When does a Dirac level dive? Critical couplings of a Gaussian charge in two dimensions

In the continuum in two dimensions (ħ = c = 1, unit mass), the radial Dirac equations are G′ + κG/r = (1 + E − V)F and F′ − κF/r = (1 − E + V)G. Here V = −ζf, with f = erf(40r)/r. For κ = −1/2, 1/2 and −3/2, bound the ζ at which the lowest level reaches the lower continuum, E = −1. Errors are relative to that ζ.

Bounds are rounded outwards (lower ones down, upper ones up). Errors come from the printed numbers.

At E = −1, eliminating F leaves the form ∫[(G′ + κG/r)²/(ζf) + (2 − ζf)G²] dr, which is positive until the level dives. Completing the square with any y(r) gives ζ ≥ inf L, where L = (2 + y′ − 2κy/r)/((1 + y²)f). Setting the form to zero for a trial G, with averages in G², gives ζ ≤ (1 + √(1 + PK))/P, with P = ⟨f⟩ and K = ⟨(G′/G + κ/r)²/f⟩. From a simple start, and with coefficients from convex optimization, each step adds the term that does best and can be rounded and proved in interval arithmetic, with near ties going to the shorter formula. A few of the others, picked by rank, are compared with it, using unrounded and uncertified optima. The tables give L at a few radii, the lower bound's error, and the time to round and prove it. Errors are measured from the middle of a validated node count's interval.

Take κ = −1/2.
1. With y = 0.9, L = (2 + 0.9/r)/(1.81f) ≥ 0.552, tightest at r ≈ 0.044.
2. Adding ln(1 + 100r) removes 82% of the error. That gain would be 97% as large with 1/(0.05 + r) and 48% with √r. The constant drops out. With y = 0.43 ln(1 + 100r), y′ + y/r = 0.43 ln(1 + 100r)/r + 43/(1 + 100r) and L ≥ 0.772, tightest at r ≈ 0.043.
3. Adding r/(0.0004 + r²) removes 60% of the error. That gain would be 82% as large with r/√(0.0001 + r²) and under 1% with a constant. With y = 0.424 ln(1 + 100r) − 0.0049r/(0.0004 + r²), y′ + y/r = 0.424 ln(1 + 100r)/r + 42.4/(1 + 100r) − 24.5/(1 + 2500r²)² and L ≥ 0.801, tightest at r ≈ 0.024 and 0.26.
4. Adding r/(0.04 + r²) removes 47% of the error. That gain would be 90% as large with r e^(−5r) and under 1% with e^(−2r). With y = 0.47 ln(1 + 100r) − 0.0058r/(0.0004 + r²) − 0.052r/(0.04 + r²), y′ + y/r = 0.47 ln(1 + 100r)/r + 47/(1 + 100r) − 29/(1 + 2500r²)² − 2.6/(1 + 25r²)² and L ≥ 0.81, tightest at r ≈ 0.031 and 0.49.
A node count gives 0.8203 < ζ < 0.8204.
step | L(0.006) | L(0.028) | L(0.085) | L(0.28) | L(1) | error | time
1 | 1.896 | 0.596 | 0.591 | 0.807 | 1.602 | 33% | 20 ms
2 | 1.357 | 0.803 | 0.786 | 0.783 | 0.893 | 5.9% | 40 ms
3 | 0.912 | 0.803 | 0.828 | 0.802 | 0.910 | 2.4% | 90 ms
4 | 0.914 | 0.810 | 0.820 | 0.818 | 0.847 | 1.3% | 0.2 s
G = √r e^(−7.2r) has P ≈ 11.8854 and K = ⟨7.2²/f⟩ ≈ 7.23486, so ζ ≤ 0.869 (5.9%). G = √r e^(−4.1√r) has P ≈ 8.62060 and K = ⟨(2.05/√r)²/f⟩ ≈ 4.45976, so ζ ≤ 0.845 (3.0%).

Take κ = 1/2.
1. With y = −0.9, L = (2 + 0.9/r)/(1.81f) ≥ 0.55, tightest at r ≈ 0.044.
2. Adding 1/√r removes 80% of the error. That gain would be 93% as large with r/(0.002 + r). With y = 0.6 − 0.343/√r, y′ − y/r = −0.6/r + 0.5145/r^(3/2) and L ≥ 0.918, tightest at r ≈ 0.030 and 0.23.
3. Adding r/(0.0004 + r²) removes 58% of the error. That gain would be 99% as large with e^(−20r). With y = 1 − 0.61/√r + 0.0446r/(0.0004 + r²), y′ − y/r = −1/r + 0.915/r^(3/2) − 557500r²/(1 + 2500r²)² and L ≥ 0.973, tightest at r ≈ 0.0090, 0.043 and 0.28.
A node count gives 1.0120 < ζ < 1.0121.
step | L(0.005) | L(0.023) | L(0.063) | L(0.2) | L(0.9) | error | time
1 | 2.26 | 0.65 | 0.57 | 0.72 | 1.49 | 46% | 20 ms
2 | 1.574 | 0.935 | 0.993 | 0.925 | 1.649 | 9.3% | 70 ms
3 | 1.038 | 1.012 | 0.990 | 0.989 | 1.429 | 3.9% | 0.1 s
G = r^(3/2) e^(−14r) has P ≈ 9.17625 and K = ⟨(2/r − 14)²/f⟩ ≈ 10.1351, so ζ ≤ 1.17 (16%). G = r² e^(−12r^(1/3)) has P ≈ 6.16901 and K = ⟨(2.5/r − 4/r^(2/3))²/f⟩ ≈ 4.45726, so ζ ≤ 1.028 (1.6%).

Take κ = −3/2.
1. With y = 1, L = (2 + 3/r)/(2f) ≥ 1.55, tightest at r ≈ 0.052.
2. Adding ln(1 + 100r) removes 78% of the error. That gain would be 97% as large with r/(0.0004 + r²). With y = 0.1 + 0.387 ln(1 + 100r), y′ + 3y/r = 0.3/r + 1.161 ln(1 + 100r)/r + 38.7/(1 + 100r) and L ≥ 1.72, tightest at r ≈ 0.042 and 0.47.
3. Adding r e^(−100r) removes 64% of the error. That gain would be 97% as large with r/(0.0001 + r²). With y = 0.14 + 0.36 ln(1 + 100r) − 52r e^(−100r), y′ + 3y/r = 0.42/r + 1.08 ln(1 + 100r)/r + 36/(1 + 100r) + 208(25r − 1)e^(−100r) and L ≥ 1.751, tightest at r ≈ 0.055.
A node count gives 1.7686 < ζ < 1.7687.
step | L(0.02) | L(0.041) | L(0.094) | L(0.23) | L(0.7) | error | time
1 | 2.05 | 1.57 | 1.59 | 1.73 | 2.20 | 12% | 10 ms
2 | 1.979 | 1.720 | 1.767 | 1.741 | 1.731 | 2.8% | 50 ms
3 | 1.871 | 1.765 | 1.763 | 1.758 | 1.782 | 1.0% | 0.1 s
G = r^(3/2) e^(−19r) has P ≈ 12.2352 and K = ⟨19²/f⟩ ≈ 38.0997, so ζ ≤ 1.849 (4.5%). G = r² e^(−14r^(1/3)) has P ≈ 9.46184 and K = ⟨(0.5/r − 14/(3r^(2/3)))²/f⟩ ≈ 26.3917, so ζ ≤ 1.780 (0.64%).

The local and trial bounds alone prove that κ = −1/2 dives before κ = 1/2, and prove that κ = 1/2 dives before κ = −3/2.